Frustrating spins 1/2 on a fan of 6 triangles

All 8 sites have spin s = 1/2. H = Σ J Sᵢ·Sⱼ over 13 bonds:
J = 3 on 2–8, 4–8, 6–8
J = 2 on 1–2, 2–3, 3–4, 4–5, 5–6, 6–7
J = x on 1–8, 3–8, 5–8, 7–8
As x rises from 0, bound the first point x* at which the ground state's total spin changes.

Bounds are rounded outwards (lower ones down, upper ones up), and the intercepts and slopes of the states' lines are rounded up. Percentages come from the printed bounds.

Write H = A + xB. For x ≤ 0, Lieb–Mattis applies to the sublattices {1,3,5,7,8} and {2,4,6}, of spins 5×1/2 = 5/2 and 3×1/2 = 3/2, so S = 1. Let E be the lowest energy with S = 1, and F that of the other 4 sectors. Certified diagonalization (<0.1 s) gives, at x = 0:
S | multiplets | energy ≥ | slope ⟨B⟩ ≤
0 | 14 | −7.811 | 0.411
1 | 28 | −8.336 | 0.840
2 | 20 | −5.614 | 0.680
3 | 7 | −1.683 | 0.280
4 | 1 | 5.249 | 1.001

Split B into solvable pieces, with S(…) summing spins:
  S₈·S(1,3,5,7) ≥ −(1/2)×(2 + 1) = −1.5
So B ≥ −1.5. By Weyl, F ≥ −7.811 − 1.5x while E's state at x = 0 gives E ≤ −8.335 + 0.84x, so x* ≥ 0.524/2.34 ≥ 0.223.

E and F are concave, so they lie above their chords and below their states' lines ⟨A⟩ + x⟨B⟩. The spin holds while one of E's lines is under F's chords, and has changed once one of F's lines is under E's chords. A coarse scan first finds the spin changed at x = 3, so start there.
x = 3: E ≥ −7.653 with line −4.968 − 0.894x, and F ≥ −7.923 (S = 0) with line −3.863 − 1.353x.
  −8.335 + 0.84x minus F's chord is −0.524 at 0 and 2.108 at 3, so x* ≥ 3×0.524/2.632 ≥ 0.59.
  −3.863 − 1.353x minus E's chord is 4.473 at 0 and −0.269 at 3, so x* ≤ 3×4.473/4.742 ≤ 2.83.
x = 2: E ≥ −7.166 with line −7.179 + 0.007x, and F ≥ −7.064 (S = 0) with line −7.696 + 0.317x.
  −8.335 + 0.84x minus F's chord is −0.524 at 0 and 0.409 at 2, so x* ≥ 2×0.524/0.933 ≥ 1.12.
  −3.863 − 1.353x minus E's chord is 0.597 at 2 and −0.269 at 3, so x* ≤ 2 + 1×0.597/0.866 ≤ 2.69.
x = 1.5: E ≥ −7.284 with line −7.932 + 0.433x, and F ≥ −7.232 (S = 0) with line −7.76 + 0.353x.
  [0, 1.5] is safe: at worst, at 1.5, −7.282 < −7.232.
  [1.5, 2] is safe: at worst, where two of E's lines meet at 0.753/0.426, −7.166 < −7.143.
  −7.179 + 0.007x minus F's chord is −0.101 at 2 and 0.765 at 3, so x* ≥ 2 + 1×0.101/0.866 ≥ 2.11.
x = 2.5: E ≥ −7.294 with line −6.015 − 0.511x, and F ≥ −7.252 (S = 0) with line −3.922 − 1.331x.
  [2, 2.5] is safe: at worst, where two of E's lines meet at 1.164/0.518, −7.163 < −7.157.
  −6.015 − 0.511x minus F's chord is −0.0405 at 2.5 and 0.375 at 3, so x* ≥ 2.5 + 0.5×0.0405/0.4155 ≥ 2.548.
  −3.922 − 1.331x minus E's chord is 0.0445 at 2.5 and −0.262 at 3, so x* ≤ 2.5 + 0.5×0.0445/0.3065 ≤ 2.573.
x = 2.58: E ≥ −7.3375 with line −5.828 − 0.585x, and F ≥ −7.3578 (S = 0) with line −3.9126 − 1.3353x.
  −5.828 − 0.585x minus F's chord is −0.0385 at 2.5 and 0.0205 at 2.58, so x* ≥ 2.5 + 0.08×0.0385/0.059 ≥ 2.5522.
  −3.9126 − 1.3353x minus E's chord is 0.04315 at 2.5 and −0.020174 at 2.58, so x* ≤ 2.5 + 0.08×0.04315/0.063324 ≤ 2.5546.

So 2.5522 ≤ x* ≤ 2.5546. The width is 0.094% of the lower end, and Weyl's bound reached 8.7% of that end. To first order in x, S = 0 would cross at (−7.811 + 8.336)/(0.84 − 0.411) ≈ 1.22. Classical spins start to cant near 1.14. Further diagonalization finds a ground state with S = 0 at x = 2.56, 3, 4, 6, 10 and 20.